Density-matrix conditions for a C₁₁H₁₁ cation with one square in the Hubbard model

The neutral parent is C₁₁H₁₁, with the SMILES [CH2]C(=C)C1=C(C=C)C=C1C=C. Its 11 carbons, numbered in that order, have one π orbital each, and the 11 bonds are 1–2–3, 4–5–6–7, 8–9–10–11, 2–4, 4–9 and 5–8. The Hamiltonian is H = −t Σ hᵢⱼ + U Σ nᵢ↑nᵢ↓, where hᵢⱼ = Σσ (c†ᵢσ cⱼσ + h.c.) hops along a bond. Here t = 1 and U = 4, so energies are in units of t.

We bound E₀, the lowest energy of this finite lattice model with 10 π electrons and any spin, by minimizing ⟨H⟩ under conditions that every two-electron density matrix obeys. The dual solutions are verified in interval arithmetic.

Bounds are rounded outwards (lower ones down, upper ones up). Gaps, gains and their percentages come from the printed numbers.

The Hückel levels are ±2.428, ±1.548, ±1.414, ±0.841 and 0 (three times), so 10 free electrons leave an open shell, with two in the three orbitals at 0. The best determinant found, with Sᶻ = 1, gives E₀ ≤ −5.799 and a Lanczos vector of spin 1 over 213,444 determinants gives E₀ ≤ −7.010, a correlation energy of 1.211.

Averaged over spin rotations and the four permutations of the atoms that preserve H, the one- and two-electron density matrices have 1495 distinct entries, which fix ⟨H⟩ and are tied by ⟨Σnᵢ⟩ = 10 and ⟨c†c(Σnᵢ − 10)⟩ = 0. Condition D asks for ⟨A†A⟩ ≥ 0 for every combination A of products cc, which gives blocks of 66 singlet and 55 triplet pairs. Alone, it lets all 45 electron pairs take the ground state of two electrons with the one-body terms divided by 9. That energy is at least −0.4713 for a singlet and −0.4419 for a triplet, so E₀ ≥ 45×(−0.4713) = −21.2085. This puts 8.59 electrons in one orbital.

Q does the same for c†c†, and G for c†c less a constant, with 121 charge and 121 spin operators. T1 and T2 ask for ⟨A†A + AA†⟩ ≥ 0 with A made of ccc or of c†cc, in which three-electron terms cancel. Here their terms lie on at most two atoms or on one of the 15 connected triples. Symmetry splits the blocks further.

conditions | largest block | seconds | E₀ ≥ | gap/correlation energy
DQ | 35 | 3.7 | −9.886 | 237%
DG | 59 | 8.7 | −7.902 | 74%
DQG | 59 | 10 | −7.764 | 62%
DQG + T1 | 67 | 13 | −7.553 | 45%
DQG + T2 terms within a bond | 59 | 10 | −7.762 | 62%
DQG + T2 terms on any two atoms | 163 | 16 | −7.548 | 44%
DQG + T1 + T2 | 208 | 27 | −7.367 | 29%

The optima found violate the missing conditions by these lowest eigenvalues, for A with a unit vector of coefficients over distinct products of spin orbitals.

optimum | Q (singlet, triplet) | G (charge, spin) | T1 (spin ½, 3/2) | T2 (spin ½, 3/2)
D | −3.6, −3.6 | −8.1, −34 | −3.4, −2.8 | −22, −21
DQ | imposed | −0.50, −0.57 | −0.11, −0.057 | −0.59, −0.58
DG | −0.064, −0.010 | imposed | −0.055, −0.028 | −0.076, −0.033
DQG | imposed | imposed | −0.048, −0.017 | −0.058, −0.035
DQG + T1 | imposed | imposed | imposed | −0.033, −0.032

A most violated T2 operator at the DQG optimum has 1%, 77% and 22% of its weight on one, two and three atoms. Of the 0.397 that T1 and T2 gain together, T1 alone brings 53% and T2 within bonds 1%. Taking one block out of DQG lowers its unrounded bound by 0.406 for D's singlets, 0.353 for G's spin block, 0.137 for Q's singlets, 0.084 for G's charge block and 0.008 for D's triplets, and by under 0.001 for Q's triplets. Some of the uncertified optimal moments compare with the symmetry-averaged trial state's as follows.

moment | DQ | DQG | all five | trial state
⟨n₁⟩ | 0.927 | 0.929 | 0.942 | 0.991
⟨n₂⟩ | 0.919 | 0.910 | 0.925 | 0.985
⟨n₄⟩ | 0.890 | 0.880 | 0.871 | 0.936
⟨n₅⟩ | 0.885 | 0.875 | 0.860 | 0.782
⟨n₆⟩ | 0.917 | 0.925 | 0.927 | 0.902
⟨n₁↑n₁↓⟩ | 0.014 | 0.029 | 0.039 | 0.052
⟨n₂↑n₂↓⟩ | 0.038 | 0.084 | 0.102 | 0.118
⟨n₄↑n₄↓⟩ | 0.017 | 0.051 | 0.068 | 0.094
⟨n₅↑n₅↓⟩ | 0.019 | 0.057 | 0.072 | 0.069
⟨n₆↑n₆↓⟩ | 0.034 | 0.072 | 0.085 | 0.084
⟨h₁₂⟩ | 1.076 | 0.951 | 0.953 | 0.952
⟨h₂₄⟩ | 0.797 | 0.861 | 0.881 | 0.783
⟨h₄₅⟩ | 0.747 | 0.731 | 0.770 | 0.751
⟨h₅₆⟩ | 0.886 | 0.899 | 0.905 | 0.876
⟨h₅₈⟩ | 0.894 | 0.825 | 0.824 | 0.845
⟨S₁·S₂⟩ | −0.722 | −0.314 | −0.291 | −0.318
⟨S₂·S₄⟩ | −0.354 | −0.196 | −0.187 | −0.184
⟨S₄·S₅⟩ | −0.322 | −0.159 | −0.166 | −0.123
⟨S₅·S₆⟩ | −0.433 | −0.232 | −0.206 | −0.150
natural occupation 4 | 1.868 | 1.611 | 1.638 | 1.672
natural occupation 5 | 0.849 | 0.885 | 0.929 | 1.000
natural occupation 6 | 0.713 | 0.752 | 0.737 | 0.997
natural occupation 7 | 0.443 | 0.582 | 0.525 | 0.273

As U varies, the first three rungs give these lower bounds.

U | best determinant | trial spin | E₀ ≤ | DQ | DG | DQG | last gap/correlation energy
−4 | −24.969 | 0 | −25.931 | −180.913 | −26.443 | −26.345 | 43%
1 | −10.442 | 1 | −10.599 | −11.224 | −10.706 | −10.681 | 52%
2 | −8.506 | 1 | −9.098 | −10.591 | −9.440 | −9.380 | 48%
4 | −5.799 | 1 | −7.010 | −9.886 | −7.902 | −7.764 | 62%
8 | −3.775 | 1 | −4.998 | −9.245 | −6.686 | −6.388 | 114%
16 | −2.890 | 1 | −3.683 | −8.782 | −6.054 | −5.585 | 240%